Ground-state bootstrap of a Kerr oscillator and one linear mode

Bosonic modes a and b have, with no cut-off on the number of quanta,
  H = a†²a² + 4b†b − 0.5(a†b + b†a).
Bound its lowest eigenvalue E₀ on both sides.

Bounds, including derived ones, are rounded outwards (lower ones down, upper ones up). Widths and growth factors come from the printed numbers.

H conserves a†a + b†b. Means are taken in a ground state, averaged over all phase rotations that fix H and complex conjugation, so they are real. The equations of motion are
  [a, H] = 2a†a² − 0.5b
  [b, H] = −0.5a + 4b
Stationarity, ⟨[O, H]⟩ = 0, gives
  O = a†b: −2⟨a†b†a²⟩ − 0.5⟨a†a⟩ + 4⟨b†a⟩ + 0.5⟨b†b⟩ = 0
No operator lowers the ground energy, so ⟨O†[H, O]⟩ ≥ 0:
  O = a: −2⟨a†²a²⟩ + 0.5⟨b†a⟩ ≥ 0
  O = a†: 2⟨a†²a²⟩ + 4⟨a†a⟩ − 0.5⟨b†a⟩ ≥ 0
  O = b: 0.5⟨b†a⟩ − 4⟨b†b⟩ ≥ 0
  O = b†: −0.5⟨b†a⟩ + 4⟨b†b⟩ + 4 ≥ 0
  O = a†a: 0.5⟨b†a⟩ ≥ 0
  O = a†b: 2⟨a†²b†a²b⟩ + 0.5⟨a†b†a²⟩ − 0.5⟨b†²ab⟩ + 0.5⟨b†a⟩ − 4⟨b†b⟩ ≥ 0

For a short certificate, H equals −0.064 + 0.937(a†²)(a²) + Σ v†Gv, where the positive pivots of G's Gaussian elimination show that it is a sum of squares:
  v = (a†a, 1), G = [0.063, −0.063; −0.063, 0.064], pivots ≈ 0.063, 0.0010
    v†Gv = 0.063a†²a² − 0.063a†a + 0.064
  v = (b, a), G = [4, −0.5; −0.5, 0.063], pivots ≈ 4.0, 5.0×10⁻⁴
    v†Gv = 0.063a†a − 0.5(a†b + b†a) + 4b†b
So E₀ ≥ −0.064.

By themselves, squares O†O with O above weight 2 add nothing, since their leading terms can't cancel. They count in the rows that impose both ⟨O†O⟩ ≥ 0 and ⟨O†[H, O]⟩ ≥ 0. The weights are 1 for a and 2 for b. The table has the least and greatest ⟨H⟩ that the constraints allow, for all O up to a weight, from exactly checked semidefinite duals. The width between them is relative to 0.0606, the best upper bound's gain over the best coherent state, whose energy is about −0.00098.

constraints | free moments | lower | upper | width | seconds
squares only | 4 | −0.06251 | none | — | 0.04
both, weight 2 | 5 | −0.06251 | −0.0004 | 1.0 | 0.08
both, weight 3 | 9 | −0.0615528129 | −0.0165 | 0.74 | 0.09
both, weight 4 | 14 | −0.0615528129 | −0.0615528128 | 1.7×10⁻⁹ | 0.3

A trial state with 30 oscillator states a mode gives E₀ ≤ −0.0615528128. With constraints left out at weight 3, and a looser tolerance that alone can cost up to 7×10⁻¹⁰, each bound's distance from the opposite end of the best interval, [−0.0615528129, −0.0615528128], grows by the factor in brackets:

restriction | lower | upper
O above weight 2 only annihilates | −0.06251 (×9.6×10⁶) | −0.0009 (×1.3)
O above weight 2 has at most one creation operator | −0.0615528130 (×2.0) | −0.0009 (×1.3)
no O above weight 2 mixes modes | −0.061580 (×2.7×10⁵) | −0.0165 (×1.0)
⟨O†[H, O]⟩ ≥ 0 only to weight 2, stationarity kept | −0.061580 (×2.7×10⁵) | −0.0009 (×1.3)
⟨O†O⟩ only to weight 2 | −0.06249 (×9.4×10⁶) | −0.0093 (×1.2)

With ⟨H⟩ at most the trial state's energy, the constraints bound other means, beside uncertified values.

mean of | certified at weight 3 | an optimum with squares only
a†a | [0.98507, 0.98508] | 1.00
b†b | [0.01492, 0.01493] | 0.016
a†²a² | [−0.00001, 0.00001] | 0 within 10⁻⁴
a†b + b†a | [0.24253, 0.24254] | 0.25
a†b†ab | [−0.00001, 0.00001] | not fixed

The best coherent state, rounded to a = 0.2 and b = 0, gives E₀ ≤ 0.0016. On the Fock states |0, 1⟩, |1, 0⟩,
  H = [4, −0.5; −0.5, 0],
and the vector (0.12, 1) gives E₀ ≤ −0.06151. The ratio ⟨a†²a²⟩/⟨a†a⟩² is in [0, 0.0001], so the number distribution is narrower than Poisson's. The covariance of a†a and b†b is negative, in [−0.01472, −0.01468].